Is there a gap in a qutrit chain with the moves 01 ↔ 10, 02 ↔ 20 and 12 ↔ 21?

Each site of an infinite chain has the states |0⟩, |1⟩, |2⟩, and H = Σhᵢ, where hᵢ acts on 2 consecutive sites as 2P₁ + P₂ + P₃ + (1/2)P₄, with orthogonal projectors on
P₁: 2|01⟩ + |10⟩
P₂: 3|02⟩ + 2|20⟩
P₃: 3|12⟩ − |21⟩
P₄: the span of |11⟩, |22⟩
Bound Δ, the infimum of the positive spectrum over all finite defects and domain walls between zero-energy states.

All bounds are rounded outwards (lower ones down, upper ones up). The percentage after “at least” comes from the printed bounds, and is rounded down.

The moves conserve the counts N(1) and N(2). Up to period 3, the repeating pattern on which no term acts is 0.

Upper bounds. H maps a finite defect in such patterns only to other shapes and positions of it, and any positive level among these is at least Δ (z is the Bloch phase per step, tried at ±1). A search of hundreds of defects for low levels gave these examples:
- …000 1 000… only hops, in steps of 1. On it 5H = 10 + 4z + 4z⁻¹. At z = −1 this is 2/5.
- …000 2 000… only hops, in steps of 1. On it 13H = 13 + 6z + 6z⁻¹. At z = −1 this is 1/13.

On 3 sites, h₁+h₂ splits the strings on which it acts into connected classes:
001 010 100: [[8,4,0], [4,10,4], [0,4,2]]/5, eigenvalues 0, 6/5, 14/5
002 020 200: [[9,6,0], [6,13,6], [0,6,4]]/13, eigenvalues 0, 7/13, 19/13
011 101 110: [[21,8,0], [8,20,8], [0,8,9]]/10, characteristic polynomial 100x³ − 500x² + 661x − 186, eigenvalues 0.385, 1.61, 3.01
012 021 102 120 201 210: [[325,−39,104,0,0,0], [−39,103,0,0,60,0], [104,0,142,60,0,0], [0,0,60,157,0,−39], [0,60,0,0,248,104], [0,0,0,−39,104,65]]/130, eigenvalues 0, 0.520, 0.680, 1.50, 2.38, …
022 202 220: [[31,12,0], [12,26,12], [0,12,21]]/26, characteristic polynomial (x − 1)(676x² − 1352x + 363), eigenvalues (26 − √313)/26, 1, (26 + √313)/26
111 (and 1 more with this spectrum): 1
112 121 211 (and 1 more with this spectrum): [[14,−3,0], [−3,10,−3], [0,−3,6]]/10, characteristic polynomial (x − 1)(50x² − 100x + 33), eigenvalues (10 − √34)/10, 1, (10 + √34)/10

Lower bounds. Let εₘ be the least nonzero level of m consecutive terms with open ends. Terms more than 1 apart commute, so their products are ≥ 0, and ‖h‖ ≤ 2. Squaring the block and adding its translates, as Knabe did, then gives Δ ≥ (mεₘ − 2)/(m − 1), which no length below makes positive. A semidefinite program also finds a γ for which H² − γH splits into positive m-term pieces and positive distant products, so Δ ≥ γ.
m | largest matrix | εₘ ≥ | in the class of | unknowns in the program | γ | seconds
2 | 6 | 0.3195 | 022 | 5 | 0.0769230 | 0.05
3 | 12 | 0.2351 | 0022 | – | not run | 0.01
4 | 30 | 0.1886 | 00022 | – | not run | 0.03
5 | 90 | 0.1601 | 000022 | – | not run | 0.2
6 | 210 | 0.1413 | 0000022 | – | not run | 0.3

A short certificate, checked exactly, is M = {h₁,h₂} + ΣᵢΣ_P aᵢ(P) g(P) Pᵢ ≥ 0, where h = Σg(P) P:
projector | g | a₁, a₂ | g − Σa
P₁ | 2 | 1/2, 37/26 | 1/13
P₂ | 1 | 6/13, 6/13 | 1/13
P₃ | 1 | 2/3, 10/39 | 1/13
P₄ | 1/2 | 1/3, 7/78 | 1/13
The anticommutators have total weight 1 at distance 1, as in H², and farther terms commute and have products ≥ 0. So the translates of M add up to at most H² − (1/13)H, and Δ ≥ 1/13. On each class of connected states on which a term acts, M is
001 010 100: [[740,786,208], [786,861,234], [208,234,65]]/325, characteristic polynomial x(8125x² − 41650x + 1953), eigenvalues 0, 0.0473, 5.08
002 020 200: [[54,90,36], [90,150,60], [36,60,24]]/169, eigenvalues 0 (×2), 228/169
011 101 110: [[9535,8112,2496], [8112,14652,7248], [2496,7248,4430]]/3900, eigenvalues 0.0639, 1.26, 6.01
012 021 102 120 201 210: eigenvalues 0, 0.00546, 0.0432, 1.54, 4.16, …
022 202 220: [[2143,1548,432], [1548,1800,1188], [432,1188,1250]]/2028, eigenvalues 0.00572, 0.584, 1.97
111 (and 1 more with this spectrum): 37/52
112 121 211: [[5060,−1938,351], [−1938,3142,−1482], [351,−1482,825]]/3900, eigenvalues 0.00839, 0.645, 1.66
122 212 221: [[6025,−2418,351], [−2418,1862,−1002], [351,−1002,1140]]/3900, eigenvalues 0.0328, 0.429, 1.85

The certificate meets the last defect's level, so Δ = 1/13 exactly. The level ε₆ exceeds Δ by at least 83%.